24 strictly correlated electrons in an exponential dot

In the continuous plane, 24 electrons have a density ρ ∝ exp(−2r). Pairs at distance d repel with w = exp(−d/2)/d. V is the least mean repulsion of any plan, a joint distribution of the 24 positions with density ρ.

Bounds on V are rounded outwards (lower ones down, upper ones up), and percentages come from the printed numbers unless stated otherwise.

A first bound uses only ∫r²ρ = 24·1.5 = 36. As Σ_{i<j} d² = 24Σ|r_i|² − |Σr_i|², the mean d² of the 276 pairs is at most (2/23)·36 ≈ 3.13, and since w is falling and convex in d², V is at least 276 times w at that d²: V ≥ 64.

Upper bounds. The mean number N(r) within r is 1, 2, … at r = 0.160, 0.239, 0.305, 0.366, 0.424, 0.481, 0.537, 0.594, 0.653, 0.712, 0.774, 0.839, 0.908, 0.980, 1.06, 1.14, 1.24, 1.35, 1.47, 1.62, 1.80, 2.06, 2.48. Cut ρ into 2400 thin annuli of equal weight, deal them into 100 equally likely configurations, optimize each one's angles and rotate it at random. Placing electrons at N(r) = t, 1 + t, 2 + t, … for 0 < t < 1 gives V ≤ 159.799, the zigzag t, 2 − t, 2 + t, 4 − t, 4 + t, … gives 159.589, and annealing the deal gives 159.282 (42 s).

Lower bounds. Suppose w ≥ g = u(r) + u(r′) + Σ_{l≤L} K_l(r, r′) cos lθ at all radii and mutual angles θ, where each kernel K_l is positive semidefinite. Summed over all pairs and self-pairs, its term is a sum of squared multipole moments, which average at least those of ρ (zero for l > 0). So V ≥ 23∫ρu + ½∬ρρK₀ − ½Σ∫ρK_l(r, r). A semidefinite program finds g in 22 radial splines, and interval arithmetic checks it everywhere, lowering it slightly where needed. Gaps to the best plan are relative to its repulsion:
L | unknowns | V ≥ | gap | time | g at r = r′ = 0.84
0 | 253 | 90.801 | 43% | 4 s | 0.257
1 | 506 | 131.159 | 18% | 7 s | 0.463 + 0.320 cos θ
2 | 759 | 147.345 | 7.5% | 12 s | 0.600 + 0.523 cos θ + 0.180 cos 2θ
3 | 1012 | 154.274 | 3.1% | 13 s | 0.693 + 0.664 cos θ + 0.290 cos 2θ + 0.104 cos 3θ
4 | 1265 | 157.288 | 1.3% | 18 s | 0.758 + 0.763 cos θ + 0.372 cos 2θ + 0.166 cos 3θ + 0.056 cos 4θ
6 | 1771 | 158.931 | 0.22% | 29 s | 0.832 + 0.886 cos θ + 0.475 cos 2θ + 0.250 cos 3θ + 0.121 cos 4θ + 0.049 cos 5θ + 0.014 cos 6θ
8 | 2277 | 159.057 | 0.14% | 47 s | 0.851 + 0.919 cos θ + 0.502 cos 2θ + 0.273 cos 3θ + 0.140 cos 4θ + 0.065 cos 5θ + 0.025 cos 6θ + 0.007 cos 7θ + 0.001 cos 8θ
12 | 3289 | 159.073 | 0.13% | 110 s | 0.850 + 0.916 cos θ + 0.500 cos 2θ + 0.272 cos 3θ + 0.139 cos 4θ + 0.064 cos 5θ + 0.025 cos 6θ + 0.007 cos 7θ + 0.001 cos 8θ + 0.001 cos 9θ + 0.001 cos 11θ
Terms of g under 0.0005 in size are left out.

So 159.073 ≤ V ≤ 159.282. What follows is uncertified. In the best plan, multipole fluctuations account for 7% of the unrounded gap (l = 1), 4% (l = 2), 4% (l = 3), 2% (l = 4), 3% (l = 5) and 3% (l = 6). The rest is any other l, w − g on the plan's pairs, and discretization.

The bound's derivative approximates the Kantorovich potential v = δV/δρ; a trap −v would balance the repulsion. The last three columns are averages over the best plan, for an electron at r and for the count within r:
r | N(r) | ρ | v − v(3.4) | outward force | distance to nearest neighbour | count's variance
0.068 | 0.20 | 13 | 26.0 | 5.9 | 0.30 | 0.2
0.12 | 0.59 | 12 | 25.6 | 10 | 0.30 | 0.2
0.31 | 3.08 | 8.2 | 22.7 | 18 | 0.32 | 0.2
0.46 | 5.64 | 6.1 | 19.9 | 19 | 0.36 | 0.4
0.61 | 8.27 | 4.5 | 17.1 | 18 | 0.39 | 0.6
0.76 | 10.77 | 3.3 | 14.5 | 16 | 0.46 | 0.4
0.93 | 13.31 | 2.4 | 12.0 | 14 | 0.52 | 0.7
1.1 | 15.49 | 1.7 | 9.79 | 12 | 0.61 | 0.8
1.4 | 18.45 | 0.93 | 6.79 | 8.4 | 0.74 | 0.3
1.8 | 20.98 | 0.42 | 4.09 | 5.3 | 0.98 | 0.9
2.8 | 23.41 | 0.056 | 0.851 | 1.9 | 1.7 | 0.3
3.4 | 23.79 | 0.017 | 0 | 1.1 | 2.2 | 0.2

How closely the rounded series for g follow w at r = r′ = 0.84 (rounded and not yet lowered, they can slightly exceed it):
θ | w | L = 1 | L = 2 | L = 4 | L = 12
15° | 4.087 | 0.772 | 1.261 | 1.963 | 2.442
30° | 1.850 | 0.740 | 1.143 | 1.577 | 1.738
45° | 1.128 | 0.689 | 0.970 | 1.124 | 1.127
60° | 0.782 | 0.623 | 0.772 | 0.760 | 0.776
75° | 0.586 | 0.546 | 0.579 | 0.544 | 0.586
90° | 0.465 | 0.463 | 0.420 | 0.442 | 0.465
105° | 0.385 | 0.380 | 0.309 | 0.384 | 0.386
120° | 0.332 | 0.303 | 0.249 | 0.329 | 0.334
150° | 0.274 | 0.186 | 0.237 | 0.255 | 0.272
180° | 0.257 | 0.143 | 0.257 | 0.257 | 0.254

Each program's dual is a relaxed pair distribution. In any plan 24 + 2⟨Σ_{i<j} cos lθ⟩ is a mean square, but these distributions need to keep it nonnegative only for l ≤ L:
l | L = 1 | L = 2 | L = 4 | L = 12 | plan
1 | 0.6 | 0.2 | 0.2 | 0.2 | 0.2
2 | −516 | 2.2 | 1.6 | 1.1 | 0.7
3 | 90 | −493 | 1.0 | 2.6 | 2.8
4 | 540 | 113 | 9 | 3 | 5
5 | −81 | 57 | −368 | 10 | 7
6 | −452 | 483 | 146 | 4 | 9